Diffusion coefficient of a generalized exclusion process with up to 3 particles a site

Each site of an infinite chain holds 0 to 3 particles. Strings of adjacent sites change at these rates:
10 ⇌ 01: 1 both ways
11 ⇌ 02: 1 both ways
12 ⇌ 03: 4 both ways
20 ⇌ 11: 1 both ways
21 ⇌ 12: 1 both ways
22 ⇌ 13: 3 both ways
30 ⇌ 21: 4 both ways
31 ⇌ 22: 3 both ways
32 ⇌ 23: 3 both ways
In equilibrium the sites are independent, and 0, 1, 2, 3 have probabilities 8/15, 4/15, 2/15, 1/15. Particles are conserved, so there is no gap: if nothing else is conserved, hydrodynamics predicts that a wave of small wave number k relaxes at the rate Dk². Bound the Green–Kubo coefficient D.

Bounds are rounded outwards (lower ones down, upper ones up). Percentages come from the printed bounds, and the one after “at least” is rounded down.

The density is 11/15, and the particle number's variance per site is χ = 194/225. By the Varadhan–Spohn formula, Dχ is the infimum of ΣPc(d + δG)². The sum is over the forward moves, of probability P, rate c and particle displacement d, and δG is the change in any weighted count G of local patterns. G = 0 gives Dχ ≤ (32/225) + (16/225) + (8/225)(4) + (16/225) + (8/225) + (4/225)(3) + (8/225)(4) + (4/225)(3) + (2/225)(3) = 166/225, so D ≤ 83/97.

Upper bounds. Let N count a pattern, with * for any site. Scaling one count optimally removes b²/A, where b = ΣPc·d·δG and A = ΣPc·δG². For G = N(12) − N(21), the flux Pc, in units of 1/50625, splits by (d, δG) as (1, −1): 13232, (1, 0): 18238, (1, 1): 5008, (1, 2): 872. The distinct gains from a pattern of up to 2 sites that contains no 0, alone or less its mirror image:
G | b | A | D ≤
N(12) | −8/125 | 0.3238 | 0.8410
N(13) | 8/1125 | 0.1438 | 0.8553
N(23) | −8/1125 | 0.07064 | 0.8549
N(12) − N(21) | −16/125 | 0.4292 | 0.8114
N(13) − N(31) | 16/1125 | 0.2206 | 0.8547
N(23) − N(32) | −16/1125 | 352/2025 | 0.8544
Together, N(12) − N(21) and N(23) − N(32) have A = [[21728,4768], [4768,8800]]/50625 and b = (−16/125, −16/1125). The weights −A⁻¹b = (0.318, −0.0905) remove b·A⁻¹b, and give D ≤ 0.8100.

Lower bounds. Take other reversible rates a, of either sign, on the same moves, such that forward minus backward rates in a window equal h(window less its last site) − h(window less its first). Then ΣPa·δG = 0 for every G, and Cauchy–Schwarz gives Dχ ≥ (ΣPad)²/Σ(Pa²/c).
With each rule padded to 2 sites, take a = 7 for 10→01, 4 for 11→02, 16 for 12→03, 4 for 20→11, 13 for 21→12, 9 for 22→13, 16 for 30→21, 9 for 31→22, 12 for 32→23. Then h = 7[1] + 4[2] + 16[3], where brackets test a pattern. So Dχ ≥ (808/225)²/(4768/225), and D ≥ 0.7058.

Optimizing over all patterns, or all such rates, within a window:
sites | independent choices of a | D ≥ | D ≤ | seconds
2 | 3 | 0.7058 | 0.8097 | <0.01
3 | 3 | 0.7058 | 0.8070 | 0.06
4 | 24 | 0.8019 | 0.8065 | 1
5 | 78 | 0.8033 | – | 1

So 0.8033 ≤ D ≤ 0.8065, a width of 0.40% of the upper bound. The uncorrelated estimate G = 0 is too high by at least 6.0%. With the same rates at other densities (a on 4 sites, G on 3):
density | bound from G = 0 | D ≥ | D ≤
363/6175 | 0.9093 | 0.9036 | 0.9039
51/259 | 0.8217 | 0.7938 | 0.7951
129/65 | 1.242 | 1.198 | 1.207
2547/935 | 1.977 | 1.951 | 1.954